The second D level of three bosons on a centre of charge 7, from its neighbours in Z

Three identical spinless bosons of unit mass and charge −1 move around a fixed charge Z = 7. In the continuum and in atomic units, H = Σᵢ(pᵢ²/2 − 7/rᵢ) + Σᵢ<ⱼ 1/rᵢⱼ. The sector D has L = 2 and even parity, with multiplets at E₁ ≤ E₂ ≤ …. Separate calculations give lower bounds on Y = E₁ + E₂ for two other values of the attracting charge Z, and for each two orthonormal trial states whose sums have kinetic energy at most T, ⟨Σ1/rᵢ⟩ at least A and repulsion at most B:
Z | Y ≥ | T | A | B
6 | −66.20286 | 66.20170 | 23.44486 | 8.26576
10 | −193.37145 | 193.36878 | 40.13878 | 14.65028
For Z = 7 it's also known that −46.18234 ≤ E₁ ≤ −46.16395.
What do these prove about E₂ at Z = 7, with no new integrals?

Bounds are rounded outwards (lower ones down, upper ones up), with square roots rounded up, and Y/Z² and levels without repulsion down. Gaps come from the printed bounds.

E₂ isn't a minimum over states, but by Ky Fan's principle Y is a minimum over orthonormal pairs (in one component of each multiplet), so each row gives an upper bound T − 7A + B. Shrinking all lengths by s makes that s²T − s(7A − B), whose least value is −(7A − B)²/(4T).
From Z = 6: 7A − B = 155.84826, so Y ≤ −89.64656 as it stands, and Y ≤ −91.72226 at s ≈ 1.1771.
From Z = 10: 7A − B = 266.32118, so Y ≤ −72.95240 as it stands, and Y ≤ −91.69909 at s ≈ 0.6886.

Without repulsion the sector begins with 1s²3d at −51.72223; 1s²4d at −50.53125, so Y ≥ −(601/288)Z² ≥ −102.25348. Gaps below are measured from −91.72226, relative to the 10.53122 between these two.

1. In lengths 1/Z, H/Z² has a unit attracting charge and a positive repulsion of strength 1/Z. So Y/Z² can only rise as Z falls, and Y ≥ (7/10)² × (−193.37145) ≥ −94.75202, a gap of 29%.
2. A minimum of linear functions of Z is concave, and lies above its chords. As 7 = (3/4)·6 + (1/4)·10, Y ≥ (3/4)(−66.20286) + (1/4)(−193.37145) ≥ −97.99501, a gap of 60%. Even −(601/288)Z² alone would lose (601/288) × 1 × 3 = 6.26 to this chord, against the 6.27 lost here.
3. Likewise Y/Z² is concave in 1/Z. As 1/7 = (9/14)/6 + (5/14)/10, Y ≥ 49[(9/14)(−1.83896834) + (5/14)(−1.93371450)] ≥ −91.76751, a gap of 0.43%.
4. By the dilation above, √(−Y) is a maximum of the linear functions (ZA − B)/(2√T), so it's convex in Z. Then √(−Y) ≤ (3/4) × 8.1365140 + (1/4) × 13.9058064, and Y ≥ −91.75413, a gap of 0.30%.
5. Its slope never exceeds the limit √(601/288), so Z = 6 alone gives √(−Y) ≤ 8.1365140 + 1 × 1.4445780, and Y ≥ −91.79733, a gap of 0.71%.

Thus −91.75413 ≤ Y ≤ −91.72226, by step 4. Subtracting the opposite bounds on E₁ gives −45.59018 ≤ E₂ ≤ −45.53992, and E₂ − E₁ ≥ 0.57377. Uncertified, an interpolation of separate variational energies at Z = 4, 6, 10 and 18 gives Y ≈ −91.73328, and step 4 with those energies as inputs gives −91.75266. So of the gap of 0.03187, about 0.01102 is in the borrowed trial states, 0.01938 in the chord and 0.00147 in the given lower bounds.